Ranking five arrangements of BeHeH⁵⁺ at R = 0.6 bohr

Two electrons move in the continuum around fixed charges Z = 4, 2 and 1. In atomic units Ĥ is the sum of h = −∇²/2 − ΣZ/r for each electron and the Coulomb energies among the electrons and among the centres. With R = 0.6, the shapes are:
(a) Be and H are each a distance R from He, at an angle of 90° (Cs)
(b) He and H are each a distance R from Be, at an angle of 120° (Cs)
(c) Be and He are each a distance R from H, at an angle of 120° (Cs)
(d) Be and H are each a distance R from He, at an angle of 120° (Cs)
(e) Be, He and H form an equilateral triangle of side R (Cs)
How are their lowest singlets and triplets ordered?

Bounds are rounded outwards (lower ones down, upper ones up). Widths come from the printed bounds.

Each shape's own Coulomb energy, and certified bounds on its lowest one-electron levels, are:

shape | centres' energy | lower bounds on the levels of h
(a) | 2/0.6 + 8/0.6 + 4/0.8485 ≈ 21.381 | 1a′ −12.775, 2a′ −7.019, 3a′ −5.323
(b) | 4/0.6 + 8/0.6 + 2/1.039 ≈ 21.925 | 1a′ −13.064, 2a′ −6.630, 3a′ −5.428
(c) | 2/0.6 + 4/0.6 + 8/1.0392 ≈ 17.698 | 1a′ −11.734, 2a′ −7.002, 3a′ −4.811
(d) | 2/0.6 + 8/0.6 + 4/1.0392 ≈ 20.516 | 1a′ −12.552, 2a′ −7.049, 3a′ −5.066
(e) | 2/0.6 + 4/0.6 + 8/0.6 ≈ 23.333 | 1a′ −13.236, 2a′ −6.937, 3a′ −5.584

The electrons' repulsion is positive, so filling those levels gives a lower bound, called bare. Bazley's bound restores part of the repulsion, by the Cauchy–Schwarz inequality 1/r₁₂ ≥ (Q r₁₂ Q)⁻¹ on a set Q of orbital pairs. Correlated Gaussians give the upper bound. If that lies below Bazley's bound ρ on the next level of the same symmetry (or a later one, if several are treated together), their residual, weighted by the inverse kinetic energy, gives a third lower bound (Temple and Lehmann). The lowest singlet has no node and so is totally symmetric, while for other spins the lower bounds are taken over every symmetry and Gaussians are tried in the likeliest. The leading configurations' weights are uncertified. Energies below include the centres' own, unrounded. Each enclosure's width is divided by the difference between the table's highest and lowest upper bounds, and braces group overlapping enclosures.

singlet | lowest found | bare | Bazley | best enclosure | width
(a) | ¹A′ (1a′)² 98% | −4.170 | −2.003 | [−1.8311306, −1.8310834] | 0.0018%
(b) | ¹A′ (1a′)² 98% | −4.204 | −1.945 | [−1.7930549, −1.7930207] | 0.0013%
(c) | ¹A′ (1a′)² 97% | −5.770 | −3.665 | [−3.4482815, −3.4482235] | 0.0022%
(d) | ¹A′ (1a′)² 98% | −4.589 | −2.420 | [−2.2633557, −2.2633153] | 0.0015%
(e) | ¹A′ (1a′)² 98% | −3.139 | −0.913 | [−0.7612790, −0.7612278] | 0.0019%

So (c) < (d) < (a) < (b) < (e), with (c) the lowest of these by at least 1.1848678. Of 10 comparisons with the upper bounds, the bare bounds settle 1, Bazley's 9 and the best 10. Without the centres' energy the order is (e) < (b) < (a) < (d) < (c).

triplet | lowest found | bare | Bazley | best enclosure | width
(a) | ³A′ 1a′ 2a′ over 99% | 1.586 | 2.805 | [2.830554, 2.831170] | 0.014%
(b) | ³A′ 1a′ 2a′ over 99% | 2.230 | 3.463 | [3.480611, 3.481593] | 0.022%
(c) | ³A′ 1a′ 2a′ over 99% | −1.038 | −0.013 | [0.037426, 0.037665] | 0.0054%
(d) | ³A′ 1a′ 2a′ 99% | 0.914 | 2.106 | [2.125457, 2.125775] | 0.0072%
(e) | ³A′ 1a′ 2a′ over 99% | 3.160 | 4.416 | [4.436141, 4.436978] | 0.019%

So (c) < (d) < (a) < (b) < (e), with (c) the lowest of these by at least 2.087792. Of 10 comparisons with the upper bounds, the bare bounds settle 7, Bazley's 10 and the best 10. Without the centres' energy the order is (e) < (a) < (b) < (d) < (c).